From DQG towards DQG+T1+T2, one inequality at a time: BeF⁺ at 2.7 Å, (8e, 8o)

The bond is stretched from 1.36 to 2.7 Å. H is the Coulomb Hamiltonian of 8 electrons in the 8 natural orbitals of a ¹A₁ CASSCF/def2-SVP solution, with 2 inner orbitals (2 a₁) kept full. This finite model is defined by its integrals in double precision, and its lower bounds say nothing about the continuum.

Orbitals (C2v labels; main atomic weights; outer means beyond the valence shells):
1 (a₁): F 2sσ
2 (b₁), 3 (b₂): F 2pπ
4 (a₁): σ; F 2p 55%, Be 2s 43%
5 (a₁): σ*; Be 2s 54%, F 2p 45%
6 (b₁), 7 (b₂): outer F pπ
8 (a₁): outer F sσ

The determinant Φ with occupations |22220000⟩ lies at −113.3833 hartree. E is H's lowest singlet eigenvalue, in millihartree (mEh) from there, and −E will be called the correlation energy. Starting from the DQG lower bound, how much does each short violated inequality of type T1 or T2 buy?

Energy bounds are rounded outwards (lower ones down, upper ones up). The gaps and percentages that follow come from the printed numbers.

⟨H⟩ is linear in the one- and two-electron density matrices (the moments), so its minimum under conditions that every state obeys is a lower bound, here certified in interval arithmetic. The minimizing moments are called the optimum. With annihilators a, occupations n = a†a and their total N, ⟨B†B⟩ ≥ 0 for any linear combination B of monomials aa (D), a†a† (Q) or a†a (G). For aaa (T1) or a†aa (T2), the three-electron terms cancel in ⟨B†B + BB†⟩ ≥ 0. The moments are spin-invariant, and obey the sum rules ⟨X(N − 8)⟩ = ⟨XS_z⟩ = 0 for X = 1 or a†a.

Full CI (492 ¹A₁ functions) gives a state Ψ with the leading weights |22220000⟩ 0.700, |22202000⟩ 0.281, |21120110⟩ 0.0029, |20220200⟩ 0.0017, |22020020⟩ 0.0017, |11220101⟩ 0.0017 and occupations 1.992, 1.986, 1.986, 1.424, 0.576, 0.013, 0.013, 0.008. Ψ proves E ≤ −230.220 and is numerically exact, so a lower bound's gap to that is its own slack. DQG gives E ≥ −240.95, a gap of 4.7% of the correlation energy, and DQG+T1+T2 gives E ≥ −230.474 (0.11%, in 1.7 s). Each step below finds a few monomials that expose a violation in the last optimum, imposes the condition on all their combinations (a small block of its matrix), and minimizes again. Progress is given as a share of the way from DQG to DQG+T1+T2. Moments are uncertified, and those of the DQG optimum include the occupations 1.989, 1.968, 1.968, 1.444, 0.591, 0.015, 0.015, 0.010.

Step 1. The optimum violates T2 on orbitals 4 [σ] and 5 [σ*]. Take B₁ = a†₅↓a₅↑a₄↑ and B₂ = a†₄↓a₅↑a₄↑ (braces are anticommutators).
rounded mean of | Ψ | DQG
{B₁†, B₁} = n₄↑n₅↑(1−n₅↓) + (1−n₄↑)(1−n₅↑)n₅↓ = n₅↓ + n₄↑n₅↑ − n₄↑n₅↓ − n₅↑n₅↓ | 0.0010 | 0.0132
{B₂†, B₂} = n₄↑(1−n₄↓)n₅↑ + (1−n₄↑)n₄↓(1−n₅↑) | 0.0010 | 0.0054
{B₁†, B₂} = −[n₄↑n₅↑ − (1−n₄↑)(1−n₅↑)]a†₄↓a₅↓ = (1 − n₄↑ − n₅↑)a†₄↓a₅↓ | 0.0000 | −0.0097
In the last column the cross term's size exceeds the Cauchy–Schwarz limit √(0.0132×0.0054) = 0.0084. For B = B₁ + 2B₂, ⟨B†B + BB†⟩ = 0.0132 + 4×0.0054 − 4×0.0097 = −0.0040, against 0.0050 in Ψ. Then E ≥ −240.92, up by 0.03, and 0.3% of the way.

Step 2. The optimum violates T1 on orbitals 1 [F 2sσ], 2, 3 [F 2pπ] and 6, 7 [outer F pπ]. Take B₁ = a₇↑a₂↑a₁↑ and B₂ = a₆↑a₃↑a₁↑.
rounded mean of | Ψ | after step 1
{B₁†, B₁} = n₁↑n₂↑n₇↑ + (1−n₁↑)(1−n₂↑)(1−n₇↑) = 1 − n₁↑ − n₂↑ − n₇↑ + n₁↑n₂↑ + n₁↑n₇↑ + n₂↑n₇↑ | 0.0054 | 0.0055
{B₂†, B₂} = n₁↑n₃↑n₆↑ + (1−n₁↑)(1−n₃↑)(1−n₆↑) | 0.0054 | 0.0055
{B₁†, B₂} = [n₁↑ + (1−n₁↑)]a†₂↑a†₇↑a₆↑a₃↑ = a†₂↑a†₇↑a₆↑a₃↑ | −0.0051 | −0.0064
In the last column the cross term's size exceeds the Cauchy–Schwarz limit √(0.0055×0.0055) = 0.0055. For B = B₁ + B₂, ⟨B†B + BB†⟩ = 0.0055 + 0.0055 − 2×0.0064 = −0.0018, against 0.0006 in Ψ. Then E ≥ −240.51, up by 0.41, and 4.2% of the way.

Step 3. The optimum violates T1 on orbitals 1 [F 2sσ], 4 [σ], 5 [σ*] and 8 [outer F sσ]. Take B₁ = a₅↓a₄↑a₁↑ and B₂ = a₈↓a₈↑a₁↑.
rounded mean of | Ψ | after step 2
{B₁†, B₁} = n₁↑n₄↑n₅↓ + (1−n₁↑)(1−n₄↑)(1−n₅↓) = 1 − n₁↑ − n₄↑ − n₅↓ + n₁↑n₄↑ + n₁↑n₅↓ + n₄↑n₅↓ | 0.0009 | 0.0172
{B₂†, B₂} = n₁↑n₈↑n₈↓ + (1−n₁↑)(1−n₈↑)(1−n₈↓) | 0.0007 | 0.0000
{B₁†, B₂} = [n₁↑ + (1−n₁↑)]a†₄↑a†₅↓a₈↓a₈↑ = a†₄↑a†₅↓a₈↓a₈↑ | 0.0000 | −0.0044
In the last column B₂ has a mean square of about zero, which by Cauchy–Schwarz leaves no room for such a cross term. For B = B₁ + 3B₂, ⟨B†B + BB†⟩ = 0.0172 + 9×0.0000 − 6×0.0044 = −0.0092, against 0.0072 in Ψ. Then E ≥ −240.44, up by 0.07, and 4.9% of the way.

Step 4. The optimum violates T2 on orbitals 1 [F 2sσ], 4 [σ], 5 [σ*] and 8 [outer F sσ]. Take B₁ = a†₅↓a₄↑a₁↑ and B₂ = a†₁↓a₈↑a₁↑.
rounded mean of | Ψ | after step 3
{B₁†, B₁} = n₁↑n₄↑(1−n₅↓) + (1−n₁↑)(1−n₄↑)n₅↓ = n₅↓ + n₁↑n₄↑ − n₁↑n₅↓ − n₄↑n₅↓ | 0.7094 | 0.7051
{B₂†, B₂} = n₁↑(1−n₁↓)n₈↑ + (1−n₁↑)n₁↓(1−n₈↑) | 0.0013 | 0.0003
{B₁†, B₂} = −[n₁↑ + (1−n₁↑)]a†₁↓a†₄↑a₈↑a₅↓ = −a†₁↓a†₄↑a₈↑a₅↓ | 0.0142 | 0.0283
In the last column the cross term's size exceeds the Cauchy–Schwarz limit √(0.7051×0.0003) = 0.0145. For B = B₁ − 17B₂, ⟨B†B + BB†⟩ = 0.7051 + 289×0.0003 − 34×0.0283 = −0.1704, against 0.6023 in Ψ. Then E ≥ −240.38, up by 0.06, and 5.4% of the way.

Step 5. The optimum violates T1 on orbitals 2 [F 2pπ], 6 [outer F pπ] and 8 [outer F sσ]. Take B₁ = a₈↓a₈↑a₆↑ and B₂ = a₆↑a₂↓a₂↑.
rounded mean of | Ψ | after step 4
{B₁†, B₁} = n₆↑n₈↑n₈↓ + (1−n₆↑)(1−n₈↑)(1−n₈↓) = 1 − n₆↑ − n₈↑ − n₈↓ + n₆↑n₈↑ + n₆↑n₈↓ + n₈↑n₈↓ | 0.9875 | 0.9900
{B₂†, B₂} = n₂↑n₂↓n₆↑ + (1−n₂↑)(1−n₂↓)(1−n₆↑) | 0.0004 | −0.0002
{B₁†, B₂} = [n₆↑ + (1−n₆↑)]a†₈↑a†₈↓a₂↓a₂↑ = a†₈↑a†₈↓a₂↓a₂↑ | −0.0151 | −0.0235
The last column's −0.0002 for B₂ is already impossible, and the cross term makes it worse. For B = B₁ + 25B₂, ⟨B†B + BB†⟩ = 0.9900 − 625×0.0002 − 50×0.0235 = −0.3100, against 0.4825 in Ψ. Then E ≥ −240.37, up by 0.01, and 5.5% of the way.

Step 6. The optimum violates T2 on orbitals 1 [F 2sσ], 2 [F 2pπ], 6, 7 [outer F pπ] and 8 [outer F sσ]. Take B₁ = a†₇↓a₆↑a₁↑ and B₂ = a†₇↓a₈↑a₂↑.
rounded mean of | Ψ | after step 5
{B₁†, B₁} = n₁↑n₆↑(1−n₇↓) + (1−n₁↑)(1−n₆↑)n₇↓ = n₇↓ + n₁↑n₆↑ − n₁↑n₇↓ − n₆↑n₇↓ | 0.0056 | 0.0070
{B₂†, B₂} = n₂↑(1−n₇↓)n₈↑ + (1−n₂↑)n₇↓(1−n₈↑) | 0.0038 | 0.0018
{B₁†, B₂} = [(1−n₇↓) + n₇↓]a†₁↑a†₆↑a₈↑a₂↑ = a†₁↑a†₆↑a₈↑a₂↑ | 0.0039 | 0.0043
In the last column the cross term's size exceeds the Cauchy–Schwarz limit √(0.0070×0.0018) = 0.0035. For B = B₁ − 2B₂, ⟨B†B + BB†⟩ = 0.0070 + 4×0.0018 − 4×0.0043 = −0.0030, against 0.0052 in Ψ. Then E ≥ −240.28, up by 0.09, and 6.4% of the way.

Step 7. The optimum violates T1 on orbitals 2 [F 2pπ], 4 [σ], 5 [σ*] and 6 [outer F pπ]. Take B₁ = a₆↑a₅↓a₂↑ and B₂ = a₆↑a₄↓a₂↑.
rounded mean of | Ψ | after step 6
{B₁†, B₁} = n₂↑n₅↓n₆↑ + (1−n₂↑)(1−n₅↓)(1−n₆↑) = 1 − n₂↑ − n₅↓ − n₆↑ + n₂↑n₅↓ + n₂↑n₆↑ + n₅↓n₆↑ | 0.0007 | 0.0046
{B₂†, B₂} = n₂↑n₄↓n₆↑ + (1−n₂↑)(1−n₄↓)(1−n₆↑) | 0.0006 | 0.0020
{B₁†, B₂} = [n₂↑n₆↑ − (1−n₂↑)(1−n₆↑)]a†₅↓a₄↓ = −(1 − n₂↑ − n₆↑)a†₅↓a₄↓ | 0.0000 | −0.0042
In the last column the cross term's size exceeds the Cauchy–Schwarz limit √(0.0046×0.0020) = 0.0030. For B = B₁ + B₂, ⟨B†B + BB†⟩ = 0.0046 + 0.0020 − 2×0.0042 = −0.0018, against 0.0013 in Ψ. Then E ≥ −240.25, up by 0.03, and 6.7% of the way.

Step 8. The optimum violates T1 on orbitals 2 [F 2pπ], 5 [σ*] and 6 [outer F pπ]. For B = a₆↑a₅↑a₂↑, {B†, B} = n₂↑n₅↑n₆↑ + (1−n₂↑)(1−n₅↑)(1−n₆↑) = 1 − n₂↑ − n₅↑ − n₆↑ + n₂↑n₅↑ + n₂↑n₆↑ + n₅↑n₆↑ has the mean 0.0005 in Ψ, but −0.0013 in that optimum. Then E ≥ −240.24, up by 0.01, and 6.8% of the way.

Some later steps, taken in the same way:
step | type | the block's lowest eigenvalue | E ≥ | of the way | gap over −E
10 | T1 | −0.0012 | −240.12 | 7.9% | 4.3%
15 | T1 | −0.00089 | −239.89 | 10% | 4.2%
20 | T1 | −0.00081 | −239.67 | 12% | 4.1%
30 | T2 | −0.00056 | −239.35 | 15% | 4.0%
40 | T2 | −0.00023 | −239.12 | 17% | 3.9%

At step 10, withdrawing the block of step 1, 2, 3, 4, 5, 6, 7 or 8 would cost under 0.01, 0.55, 0.01, 0.11, 0.07, 0.12, 0.06 or 0.01 mEh. After step 40, the whole matrices still have an eigenvalue of −0.0024 in T1 and −0.0042 in T2.